Bound states of a network with eight attractive vertices and one lead

The wires are AB, CD, DG, IK, MN of length 1; GH, GI, HJ, LM of length 2; AN, BC, CE, EF, KL of length 3. A half-infinite lead starts at J. A continuous ψ has the energy ∫ψ′² + Σαψ(vertex)², with α = −1 at A, D, H, I, J, K, L and M; α = 0 at C and F; α = 2 at B, E, G and N. Count the levels λ = −κ² below the continuum, and bound them.

Bounds on λ and κ are rounded outwards (lower ones down, upper ones up), and for the supersolution κ coth κℓ is rounded down and κ/sinh κℓ up. Percentages and factors come from the printed bounds, and are rounded up.

For given vertex values, named after the vertices, the least energy is approached with ψ linear on the wires and nearly constant on the leads:

A²/3 + 10B²/3 + 5C²/3 + D² + 8E²/3 + F²/3 + 4G² + I²/2 − J²/2 + K²/3 − L²/6 + M²/2 + 10N²/3 − 2AB − 2AN/3 − 2BC/3 − 2CD − 2CE/3 − 2DG − 2EF/3 − GH − GI − HJ − 2IK − 2KL/3 − LM − 2MN
= (1/3)(F − E)² + (7/3)(E − C/7)² − (1/2)(J + H)² + (1/2)(H − G)² + (1/3)(A − 3B − N)² + (1/3)(B − C − 3N)² + (9/7)(C − 7D/9 − 7N/9)² + (2/9)(D − 9G/2 − 7N/2)² − (G + I/2 + 7N/2)² + (3/4)(I − 4K/3 + 7N/3)² − (K + L/3 − 7N/3)² − (1/18)(L + 9M + 14N)² + 5(M + 6N/5)² + (69/5)N².

With four negative squares, there are exactly four negative levels.

Cutting every wire at its midpoint lowers all levels, and forcing ψ = 0 at a vertex's neighbours raises the lowest. Either way, each attractive vertex is left at the centre of a star, whose κ solves one equation.

vertex | cut star | pinned star
A, K | κ[tanh(κ/2) + tanh(3κ/2)] = 1, κ ≤ 0.816 | unbound: Σ1/ℓ = 4/3 ≥ 1
D | κ[2 tanh(κ/2)] = 1, κ ≤ 1.044 | unbound: Σ1/ℓ = 2 ≥ 1
H | κ[2 tanh(κ)] = 1, κ ≤ 0.772 | unbound: Σ1/ℓ = 1 ≥ 1
I, M | κ[tanh(κ/2) + tanh(κ)] = 1, κ ≤ 0.888 | unbound: Σ1/ℓ = 3/2 ≥ 1
J | κ[1 + tanh(κ)] = 1, κ ≤ 0.64 | κ[1 + coth(2κ)] = 1, κ ≥ 0.398
L | κ[tanh(κ) + tanh(3κ/2)] = 1, κ ≤ 0.714 | κ[coth(2κ) + coth(3κ)] = 1, κ ≥ 0.323

So −1.09 ≤ λ₁ ≤ −0.158.

For given vertex values, the least energy plus κ²∫ψ² is a quadratic form. Its matrix Q has the diagonal α + κ×(leads) + Σκ coth κℓ and the off-diagonals −κ/sinh κℓ. At κ = 0.75, (κ coth κℓ, κ/sinh κℓ) is (1.180, 0.913) for ℓ = 1; (0.828, 0.353) for ℓ = 2; (0.766, 0.160) for ℓ = 3. Rounded down and applied to (2, 1, 2, 4, 1, 1, 3, 3, 21, 2, 22, 9, 5, 2), Q gives

A: 0.946×2 − 0.913×1 − 0.160×2 = 0.659
B: 3.946×1 − 0.913×2 − 0.160×2 = 1.8
C: 2.712×2 − 0.160×(1 + 1) − 0.913×4 = 1.452
D: 1.360×4 − 0.913×(2 + 3) = 0.875
E: 3.532×1 − 0.160×(2 + 1) = 3.052
F: 0.766×1 − 0.160×1 = 0.606
G: 4.836×3 − 0.913×4 − 0.353×(3 + 21) = 2.384
H: 0.656×3 − 0.353×(3 + 2) = 0.203
I: 1.008×21 − 0.353×3 − 0.913×22 = 0.023
J: 0.578×2 − 0.353×3 = 0.097
K: 0.946×22 − 0.913×21 − 0.160×9 = 0.199
L: 0.594×9 − 0.160×22 − 0.353×5 = 0.061
M: 1.008×5 − 0.353×9 − 0.913×2 = 0.037
N: 3.946×2 − 0.160×2 − 0.913×5 = 3.007

Such a positive vector with no negative row (a supersolution) makes Q positive semidefinite, so λ₁ ≥ −0.5625. In general Q has one negative pivot for each level below −κ². Take the pivots from A to N.

At κ = 0.74 they are 0.934, 3.04, 2.68, 1.04, 3.50, 0.750, 4.01, 0.610, 0.964, 0.354, 0.066, 0.177, 0.286, 0.963, and at 0.739 the negative one is N's −0.74, so −0.5476 ≤ λ₁ ≤ −0.5461.
At κ = 0.622 they are 0.778, 2.65, 2.42, 0.887, 3.28, 0.641, 3.60, 0.427, 0.814, −0.0033, 0.305, 0.260, 0.272, 0.530, and at 0.621 the negative ones are J's −0.0068 and K's −0.0067, so −0.3869 ≤ λ₂ ≤ −0.3856.
At κ = 0.533 they are 0.671, 2.32, 2.23, 0.777, 3.12, 0.562, 3.27, 0.300, 0.707, −0.377, −0.590, 0.340, 0.260, 0.053, and at 0.532 the negative ones are J's −0.38, K's −0.59 and N's −0.0076, so −0.2841 ≤ λ₃ ≤ −0.2830.
At κ = 0.151 they are 0.363, 0.633, 1.56, 0.377, 2.53, 0.315, 1.27, −0.160, 0.559, 0.565, −3.34, −0.098, 3.00, 0.030, and at 0.15 the negative ones are H's −0.16, K's −3.4, L's −0.099 and N's −0.023, so −0.02281 ≤ λ₄ ≤ −0.02250.

Against those upper bounds, κ² of the deepest cut stars overstates the binding energies by at most 100%, a factor of 2.1, a factor of 2.8 and a factor of 30, and the supersolution, with κ set just above the numerical ground state's, overstates the first by at most 3.1%.

With R the inverse of the zero-energy form's matrix, changing one α by −1/Rᵥᵥ makes that form singular, and a level passes through zero.

vertex | α | Rᵥᵥ | the count becomes
A | −1 | −14.80 | 3 for α ≥ about −0.932
B | 2 | −35/23 | 3 for α ≥ 93/35 ≈ 2.66
C | 0 | 7/23 | 5 for α < −23/7 ≈ −3.29
D | −1 | 113/69 | 5 for α < −182/113 ≈ −1.61
E | 2 | 10/23 | 5 for α < −3/10 ≈ −0.300
F | 0 | 79/23 | 5 for α < −23/79 ≈ −0.291
G | 2 | 1/3 | 5 for α < −1
H | −1 | 7/3 | 5 for α < −10/7 ≈ −1.43
I | −1 | −31/69 | 3 for α ≥ 38/31 ≈ 1.23
J | −1 | 1/3 | 5 for α < −4
K | −1 | −25/69 | 3 for α ≥ 44/25 ≈ 1.76
L | −1 | −73/69 | 3 for α ≥ −4/73 ≈ −0.0548
M | −1 | 7/23 | 5 for α < −30/7 ≈ −4.29
N | 2 | 5/69 | 5 for α < −59/5